A quantum dot of 13 unit cubes in two layers

Layer 1:
A B C
D E F
G H I

Layer 2:
· · ·
J K ·
L M ·

Layers are stacked along z, with x to the right and y up the page. Bound the lowest eigenvalue λ of the continuum −∇² in the union of A to M, with ψ = 0 on its surface. Is the seven-point finite-difference eigenvalue a bound here?

Bounds are rounded outwards (lower ones down, upper ones up). Gaps come from the printed bounds.

Enlarging the dot lowers λ, so the enclosing 3×3×2 box gives λ ≥ π²(1/9 + 1/9 + 1/4) ≥ 4.660. The ball of the same volume 13, with a radius just under 1.4587, lies lower too (Faber–Krahn), so λ ≥ π²/1.4587² ≥ 4.638. Along a wall-to-wall chord of length ℓ, the kinetic energy is at least π²/ℓ² per unit probability. Summed over the axis-parallel chords through a point, 1/ℓ² is 1/9 + 1/9 + 1/4 = 17/36 in D, E, G and H; 1/4 + 1/4 + 1/4 = 3/4 in J, K, L and M; 1/9 + 1/9 + 1 = 11/9 in A, B, C, F and I. So λ ≥ 17π²/36 ≥ 4.660.

A plane section, which costs at least its own lowest level (certified separately), can replace two of the chords. Each cube then pays for its section and for the chord normal to it.

normal | sections and their lower bounds | a cheapest cube | λ ≥
x | ADGJL, BEHKM 4.69; CFI 10.96 | A: 4.69 + π²/9 | 5.78
y | DEFJK, GHILM 4.69; ABC 10.96 | D: 4.69 + π²/9 | 5.78
z | ABCDEFGHI 2.19; JKLM 4.93 | D: 2.19 + π²/4 | 4.65

The inscribed 2×2×2 box DEGHJKLM gives λ ≤ 3π²/4 ≤ 7.403. A better trial state mixes the normalized ground states of two boxes, each extended by zero: u₁ on DEGHJKLM (2×2×2, level 7.403) and u₂ on ABCDEFGHI (3×3×1, level 12.07). Where they overlap, (∫uᵢuⱼ, ∫∇uᵢ·∇uⱼ) is (0.394, 1.84) for u₁u₂. These are rounded to the safe side, and ψ = 5u₁ + u₂ has ∫ψ² ≥ 29.94 and ∫|∇ψ|² ≤ 215.545, so λ ≤ 7.200.

Hersch's method gives each shared face its own number p, and adds p∫ψ² over that face to the energy on one side and −p∫ψ² on the other, which changes nothing in total. Each cube then separates into intervals with these Robin coefficients at their ends (∞ at walls), and λ is at least the lowest cube's level. The table gives each interval's two coefficients and its ground state, with rounded constants and coordinates measured within the cube, and adds up the exact levels, each rounded down.

cube | x ends: ground state | y | z | level ≥
A | (∞, −0.3): sin(1.35x) | (−2.3, ∞): sinh(2.25(1−y)) | (∞, ∞): sin(πz) | 1.82 − 5.06 + 9.86 = 6.62
B | (0.3, 1.5): cos(1.16x − 0.25) | (−2.2, ∞): sinh(2.14(1−y)) | (∞, ∞): sin(πz) | 1.35 − 4.58 + 9.86 = 6.63
C | (−1.5, ∞): sinh(1.29(1−x)) | (−1.5, ∞): sinh(1.29(1−y)) | (∞, ∞): sin(πz) | −1.66 − 1.66 + 9.86 = 6.54
D | (∞, −0.2): sin(1.43x) | (0.2, 2.3): sin(1.24(1−y) + 0.49) | (∞, 0.3): sin(1.74z) | 2.05 + 1.53 + 3.03 = 6.61
E | (0.2, 2.2): sin(1.22(1−x) + 0.51) | (0.2, 2.2): sin(1.22(1−y) + 0.51) | (∞, 0.7): sin(1.92z) | 1.49 + 1.49 + 3.68 = 6.66
F | (−2.2, ∞): sinh(2.14(1−x)) | (0.3, 1.5): cos(1.16y − 0.25) | (∞, ∞): sin(πz) | −4.58 + 1.35 + 9.86 = 6.63
G | (∞, −0.2): sin(1.43x) | (∞, −0.2): sin(1.43y) | (∞, 0): sin(πz/2) | 2.05 + 2.05 + 2.46 = 6.56
H | (0.2, 2.3): sin(1.24(1−x) + 0.49) | (∞, −0.2): sin(1.43y) | (∞, 0.3): sin(1.74z) | 1.53 + 2.05 + 3.03 = 6.61
I | (−2.3, ∞): sinh(2.25(1−x)) | (∞, −0.3): sin(1.35y) | (∞, ∞): sin(πz) | −5.06 + 1.82 + 9.86 = 6.62
J | (∞, −0.2): sin(1.43x) | (0.2, ∞): sin(1.69(1−y)) | (−0.3, ∞): sin(1.35(1−z)) | 2.05 + 2.85 + 1.82 = 6.72
K | (0.2, ∞): sin(1.69(1−x)) | (0.2, ∞): sin(1.69(1−y)) | (−0.7, ∞): sin(0.921(1−z)) | 2.85 + 2.85 + 0.84 = 6.54
L | (∞, −0.2): sin(1.43x) | (∞, −0.2): sin(1.43y) | (0, ∞): cos(πz/2) | 2.05 + 2.05 + 2.46 = 6.56
M | (0.2, ∞): sin(1.69(1−x)) | (∞, −0.2): sin(1.43y) | (−0.3, ∞): sin(1.35(1−z)) | 2.85 + 2.05 + 1.82 = 6.72

Hence λ ≥ 6.54, set by C and K, which beats the planes' 5.78. Subdividing tightens this. Each row below uses the optimal p on its grid for the lower bound, and Rayleigh–Ritz with piecewise triquadratic functions for the upper one. Graded parts grow as 1:3:5 from both ends.

parts per side | numbers p | functions | lower | upper | gap/upper | time
1 | 20 | 43 | 6.63 | 7.01 | 5.4% | 10 ms
2 equal | 236 | 559 | 6.73 | 6.93 | 2.9% | 50 ms
4 equal | 2192 | 5503 | 6.819 | 6.908 | 1.3% | 0.6 s
4 graded | 2192 | 5503 | 6.841 | 6.903 | 0.90% | 0.7 s
6 graded | 7740 | 19823 | 6.867 | 6.899 | 0.46% | 6.1 s

On a box, the seven-point Laplacian always underestimates λ. On this region it gives, in floating point:

spacing | inner points | eigenvalue | verdict
1/2 | 43 | 6.760 | too low
1/3 | 203 | 6.878 | inside the enclosure
1/4 | 559 | 6.907 | too high
1/6 | 2171 | 6.917 | too high
1/8 | 5503 | 6.916 | too high

It errs on both sides, so it is no bound of either kind.